Bounds on the spin states of a linear bridge between formally t₂g¹ and t₂g² ions

The cluster has eight orbitals and seven electrons, with model parameters in eV:
- ions A and B: orbitals xz, yz and xy at ε = −5.5, with yz raised by 0.5; U = 8, J = 1
- ligand L: orbitals x and y at ε = 0; no interaction
Each atom has Σ εᵢnᵢ + U Σ nᵢ↑nᵢ↓, plus Kanamori's (U − 5J/2)nᵢnⱼ − 2J Sᵢ·Sⱼ + J(c†ᵢ↑c†ᵢ↓cⱼ↓cⱼ↑ + h.c.) for each pair of its orbitals. The hopping −t Σσ (c†ᵢσ cⱼσ + h.c.) has t = 0.5 for A(xz)–L(x), A(yz)–L(y), B(xz)–L(x) and B(yz)–L(y).

E(S) is this finite model's lowest energy with total spin S, measured from −12 eV, the rounded minimum without hopping. Which spin is lowest, and how much of the Hilbert space does a proof need?

Bounds are rounded outwards (lower ones down, upper ones up, after a tiny safety margin that can shift even round values). Unless stated otherwise, differences and percentages come from the printed numbers.

Write n(s) for an atom with n electrons and spin s. The atomic multiplets used below are
- A and B: 1(1/2) at −5.5; 2(1) at −6 and −5.5; 2(0) at −4 and −3.5; 3(3/2) at −1; 3(1/2) at 1.882, 2 and 4.118
- L: 0 for any filling

Sort the states of spin S into classes by the multiplet on each atom, merging classes that differ by a symmetry of the bond pattern. If a state's parts have lengths xₖ, then ⟨H⟩ ≥ Σ fₖxₖ² − 2Σ τₖₗxₖxₗ, where fₖ is class k's atomic energy and τₖₗ, for l < k, is the norm of the hopping between two classes. So this comparison matrix's lowest eigenvalue bounds E(S) from below. H also conserves the parity of the electron count in each of {A(xz), L(x), B(xz)}, {A(yz), L(y), B(yz)}, A(xy) and B(xy), so each parity sector can have its own matrix, and E(S) is at least the least of their bounds. Numerically a lowest state lies in (odd, even, odd, odd) for S = 1/2, 3/2 and 5/2. There the matrix has 80 classes for S = 1/2, 63 classes for S = 3/2 and 21 classes for S = 5/2, of which the table lists the main ones.

class | A L B | f | τ to earlier rows, S = 1/2 | τ to earlier rows, S = 3/2 | τ to earlier rows, S = 5/2 | x² at the bound, S = 3/2 | true weight
1 | 2(1) 3(1/2) 2(1) | 0 | – | – | – | 0.452 | 0.479
2 | 2(1) 4(0) 1(1/2) | 0.5 | 0.707 to 1 | 0.791 to 1 | no such state | 0.325 | 0.361
3 | 2(1) 3(1/2) 2(1) | 0.5 | 0.612 to 2 | 0.612 to 2 | – | 0.149 | 0.113
4 | 2(1) 3(1/2) 2(0) | 2 | 0.354 to 2 | 0.354 to 2 | no such state | 0.010 | 0.008
5 | 2(0) 4(0) 1(1/2) | 2.5 | 0.612 to 4 | no such state | no such state | – | –
6 | 2(1) 3(1/2) 2(0) | 2.5 | 0.354 to 2 | 0.354 to 2 | no such state | 0.007 | 0.005
7 | 3(3/2) 2(0) 2(1) | 5 | 0.408 to 1, 0.354 to 3 | 0.456 to 1, 0.354 to 3 | 0.500 to 1, 0.354 to 3 | 0.007 | 0.0008
8 | 3(3/2) 2(1) 2(1) | 5 | 0.764 to 1, 0.577 to 3 | 0.791 to 1, 0.577 to 3 | 0.645 to 1, 0.456 to 3 | 0.019 | 0.017
9 | 3(3/2) 2(0) 2(1) | 5.5 | 0.500 to 3 | 0.500 to 3 | 0.500 to 3 | 0.002 | 0.0006
10 | 3(3/2) 3(1/2) 1(1/2) | 5.5 | 0.577 to 2, 0.354 to 7, 0.500 to 8, 0.500 to 9 | 0.577 to 2, 0.354 to 7, 0.612 to 8, 0.500 to 9 | 0.354 to 7, 0.500 to 8, 0.500 to 9 | 0.005 | 0.005
11 | 3(1/2) 2(0) 2(1) | 7.882 | 0.602 to 1, 0.322 to 3, 0.301 to 4, 0.186 to 6 | 0.672 to 1, 0.322 to 3, 0.301 to 4, 0.186 to 6 | no such state | 0.005 | 0.004
12 | 3(1/2) 2(0) 2(1) | 8 | 0.408 to 1, 0.354 to 3, 0.354 to 4, 0.354 to 6 | 0.456 to 1, 0.354 to 3, 0.354 to 4, 0.354 to 6 | no such state | 0.004 | 0.002
13 | 3(1/2) 2(1) 2(1) | 8 | 0.500 to 1, 0.408 to 3, 0.612 to 4, 0.612 to 6 | 0.540 to 1, 0.408 to 3, 0.612 to 4, 0.612 to 6 | 0.577 to 1, 0.408 to 3 | 0.006 | 0.001
14 | 3(1/2) 2(0) 2(1) | 10.118 | 0.372 to 1, 0.521 to 3, 0.186 to 4, 0.301 to 6 | 0.416 to 1, 0.521 to 3, 0.186 to 4, 0.301 to 6 | no such state | 0.002 | 0.001
the rest | … | … | … | … | … | 0.007 | 0.003

With their entries unrounded, the whole matrices' lowest eigenvalues are at least −1.002, −1.092 and −0.207. Next, keep all states below a cut in f. Alone they give an upper bound. Keeping their coupling to the rest, whose own block is replaced by floors from its comparison matrix, gives a lower bound. For S = 3/2 the cuts keep 24, 90, 178, 444 and 768 of 1344 states. The last row is a verified diagonalization, and the others took 74 s in all.

method | E(1/2) | E(3/2) | E(5/2)
classes by charge alone | ≥ −1.248 | ≥ −1.228 | ≥ −0.205
classes by multiplet | ≥ −1.414 | ≥ −1.485 | ≥ −0.359
classes by multiplet and parity | ≥ −1.002 | ≥ −1.092 | ≥ −0.207
cut at 1 eV | [−1.002, −0.628] | [−1.092, −0.702] | [−0.207, 0.001]
cut at 3 eV | [−1.002, −0.663] | [−1.092, −0.736] | [−0.207, 0.001]
cut at 6 eV | [−0.911, −0.791] | [−0.998, −0.863] | [−0.187, −0.130]
cut at 10 eV | [−0.886, −0.863] | [−0.966, −0.943] | [−0.173, −0.169]
cut at 16 eV | [−0.883, −0.880] | [−0.964, −0.961] | [−0.172, −0.171]
all states | [−0.8820, −0.8819] | [−0.9632, −0.9631] | [−0.1719, −0.1718]

For S = 3/2 the multiplet bound in the sector shown misses the last row's upper end by 0.1289 eV, or 13% of |E(3/2)|, which measures the gain from hopping. Making the true state's couplings between classes all negative accounts for 0.3% of the unrounded slack; that part is interference around loops of classes. Finer classes needn't help: for S = 1/2, 3/2 and 5/2, splitting the charge classes by multiplet lowers the bound. The ground state is a quartet, as the same diagonalization puts the spins not shown at or above 4.90 eV, and the doublet is 81.1 to 81.3 meV higher. Given its upper bound, the rows down to the cut at 6 eV already exclude the other spins shown.

With every hopping scaled, the bound by multiplet and parity and a numerical eigenvector give these brackets.

factor | E(1/2) | E(3/2) | E(5/2) | width/|E(3/2)|
0.25 | [−0.0791, −0.0757] | [−0.0947, −0.0897] | [−0.01107, −0.01092] | 5.6%
0.5 | [−0.301, −0.279] | [−0.344, −0.317] | [−0.0458, −0.0435] | 8.5%
1.5 | [−1.929, −1.619] | [−2.054, −1.739] | [−0.532, −0.378] | 18%
2 | [−3.048, −2.449] | [−3.191, −2.606] | [−1.047, −0.654] | 22%